A one-dimensional cluster ABCD with contact forces

The real line holds one particle A of mass 1, one particle B of mass 1, one particle C of mass 2 and one particle D of mass 5. H = Σpᵢ²/2mᵢ + Σgᵢⱼδ(xᵢ − xⱼ) over six pairs (ħ = 1), where g(AB) = −1, g(AC) = 0, g(AD) = −1, g(BC) = −1, g(BD) = −1 and g(CD) = 0. Is ABCD stable, and where is the bottom E of its spectrum?

Decimal bounds, including those on the margin of stability, are rounded outwards (lower ones down, upper ones up). Percentages come from the printed bounds.

A pair of reduced mass μ has the cusp exp(−κ|x|), with κ = −μg: κ(AB) = 1 × 1/2 = 1/2, κ(AC) = 0 × 2/3 = 0, κ(AD) = 1 × 5/6 = 5/6, κ(BC) = 1 × 2/3 = 2/3, κ(BD) = 1 × 5/6 = 5/6 and κ(CD) = 0 × 10/7 = 0. So AB is bound at −½ × 1/2 × 1 = −1/4, AD is bound at −½ × 5/6 × 1 = −5/12, BC is bound at −½ × 2/3 × 1 = −1/3 and BD is bound at −½ × 5/6 × 1 = −5/12.

Hall–Post: the internal kinetic energy is the sum of the pairs' relative ones with weights (mᵢ + mⱼ)/9, and each weight divides that pair's energy. That gives E ≥ −(1/4)/(2/9) − (5/12)/(2/3) − (1/3)/(1/3) − (5/12)/(2/3) = −27/8 = −3.3750.

Barta: E is at least the least Hψ/ψ of any positive ψ. The product ψ of the six cusps cancels every δ, and decays in each gap at the rate a = Σκ of the pairs spanning it. With vᵢ = −∂ᵢ ln ψ/mᵢ, the twelve orderings up to reflection have
ordering | a | v | Hψ/ψ = −Σ½mv² | probability
ABCD | 4/3, 7/3, 5/3 | −4/3, −1, 1/3, 1/3 | −16/9 | 4/91
ABDC | 4/3, 7/3, 2/3 | −4/3, −1, 1/3, 1/3 | −16/9 | 10/91
ACBD | 4/3, 2, 5/3 | −4/3, −1/3, 1/3, 1/3 | −4/3 | 2/39
ACDB | 4/3, 2, 2 | −4/3, −1/3, 0, 2 | −3 | 5/117
ADBC | 4/3, 4/3, 2/3 | −4/3, 0, 2/3, 1/3 | −11/9 | 5/26
ADCB | 4/3, 4/3, 2 | −4/3, 0, −1/3, 2 | −3 | 5/78
BACD | 2, 7/3, 5/3 | −2, −1/3, 1/3, 1/3 | −22/9 | 8/273
BADC | 2, 7/3, 2/3 | −2, −1/3, 1/3, 1/3 | −22/9 | 20/273
BCAD | 2, 4/3, 5/3 | −2, 1/3, −1/3, 1/3 | −22/9 | 2/39
BDAC | 2, 2, 2/3 | −2, 0, 4/3, 1/3 | −3 | 10/117
CABD | 2/3, 2, 5/3 | −1/3, −4/3, 1/3, 1/3 | −4/3 | 4/39
CBAD | 2/3, 4/3, 5/3 | −1/3, −2/3, −1/3, 1/3 | −2/3 | 2/13
The least value, in ACDB, ADCB and BDAC, proves E ≥ −3. The probabilities go as 1/Πa, and averaging gives E ≤ −23/13 ≤ −1.7692.

The v need not be a gradient. Squaring ∂ᵢ + mᵢvᵢ proves E ≥ −max Σ½mv² whenever the separation speeds of two neighbours, before and after their exchange, add up to at least −2g: 2 for AB, 0 for AC, 2 for AD, 2 for BC, 2 for BD and 0 for CD. The optimum rounds to this, with v reversed and negated in mirror images.
ordering | v | Σ½mv²
ABCD | −1.49, −0.93, 0.4, 0.33 | 1.97475
ABDC | −1.55, −0.86, 0.32, 0.39 | 1.97915
ACBD | −1.44, −0.57, 0.1, 0.49 | 1.96695
ACDB | −1.09, −0.28, 0, 1.61 | 1.9685
ADBC | −1.46, −0.16, 0.66, 0.78 | 1.956
ADCB | −1.1, 0.01, −0.27, 1.61 | 1.9742
BACD | −1.78, −0.34, 0.33, 0.3 | 1.9759
BADC | −1.75, −0.44, 0.3, 0.33 | 1.96195
BCAD | −1.7, 0.16, −0.51, 0.38 | 1.96165
BDAC | −1.5, −0.08, 1.18, 0.37 | 1.9741
CABD | −0.55, −1.42, −0.07, 0.51 | 1.9634
CBAD | −0.93, −0.79, −0.14, 0.56 | 1.97075
In ADBC, for instance, AD has 1.3 + 0.7 = 2 with DABC, DB has 0.82 + 1.18 = 2 with ABDC and BC has 0.12 + 1.88 = 2 with ADCB. Hence E ≥ −1.97915.

For an upper bound, let the rate in a gap depend freely on the two groups that it separates: a = 1.4 for A–BCD, 1.8 for B–ACD, 1 for C–ABD, 2.1 for D–ABC, 2.3 for AB–CD, 2.2 for AC–BD and 1.7 for AD–BC.
ordering | probability | v | Σ½mv² | contacts Σga
ABCD | 0.0546 | −1.4, −0.9, 0.1, 0.42 | 1.836 | −1.4 − 2.3 = −3.7
ABDC | 0.1147 | −1.4, −0.9, 0.26, 0.5 | 1.804 | −1.4 − 2.3 = −3.7
ACBD | 0.0571 | −1.4, −0.4, 0.1, 0.42 | 1.586 | −2.2 − 2.1 = −4.3
ACDB | 0.0666 | −1.4, −0.4, 0.08, 1.8 | 2.776 | −1.8
ADBC | 0.1551 | −1.4, −0.06, 0.7, 0.5 | 1.484 | −1.4 − 1.7 − 1 = −4.1
ADCB | 0.0862 | −1.4, −0.06, −0.05, 1.8 | 2.612 | −1.4 − 1.8 = −3.2
BACD | 0.0425 | −1.8, −0.5, 0.1, 0.42 | 2.196 | −1.8
BADC | 0.0892 | −1.8, −0.5, 0.26, 0.5 | 2.164 | −1.8 − 2.3 = −4.1
BCAD | 0.0575 | −1.8, 0.05, −0.4, 0.42 | 2.144 | −1.8 − 2.1 = −3.9
BDAC | 0.0932 | −1.8, −0.08, 1.2, 0.5 | 2.606 | −1.8 − 2.2 = −4
CABD | 0.0799 | −0.5, −1.2, 0.1, 0.42 | 1.416 | −2.2 − 2.1 = −4.3
CBAD | 0.1034 | −0.5, −0.7, −0.4, 0.42 | 1.016 | −1 − 1.7 − 2.1 = −4.8
The unrounded entries give E ≤ −1.8743, and sums of 3, 8 and 24 such functions give −1.8897, −1.9011 and −1.9056 (1.1 s).

Against E ≤ −1.9056, relative gaps are 77% for Hall–Post, 57% for Barta and 3.3% for the unrounded v, whose bound is −1.9688 (30 ms). Uncertified, the optimum's multipliers (and the trial state) give probability 0.122 (0.142) to ADBC, 0.114 (0.112) to ABDC and 0.115 (0.101) to BDAC, the trial state's three likeliest orderings, while ⟨δ⟩ is 0.85 (0.83) for AB, 0.51 (0.55) for AC, 1.06 (1.07) for AD, 0.88 (0.81) for BC, 1.14 (1.11) for BD and 0.57 (0.68) for CD.

The same bound on the fragments gives thresholds of at least −1.4497 for C + ABD, at least −0.8987 for A + BCD, −3/4 for AD + BC, at least −0.6413 for D + ABC, at least −0.4167 for B + ACD, −5/12 for AC + BD and −1/4 for AB + CD. So ABCD is stable, by at least 0.4559, or about 24% of |E|.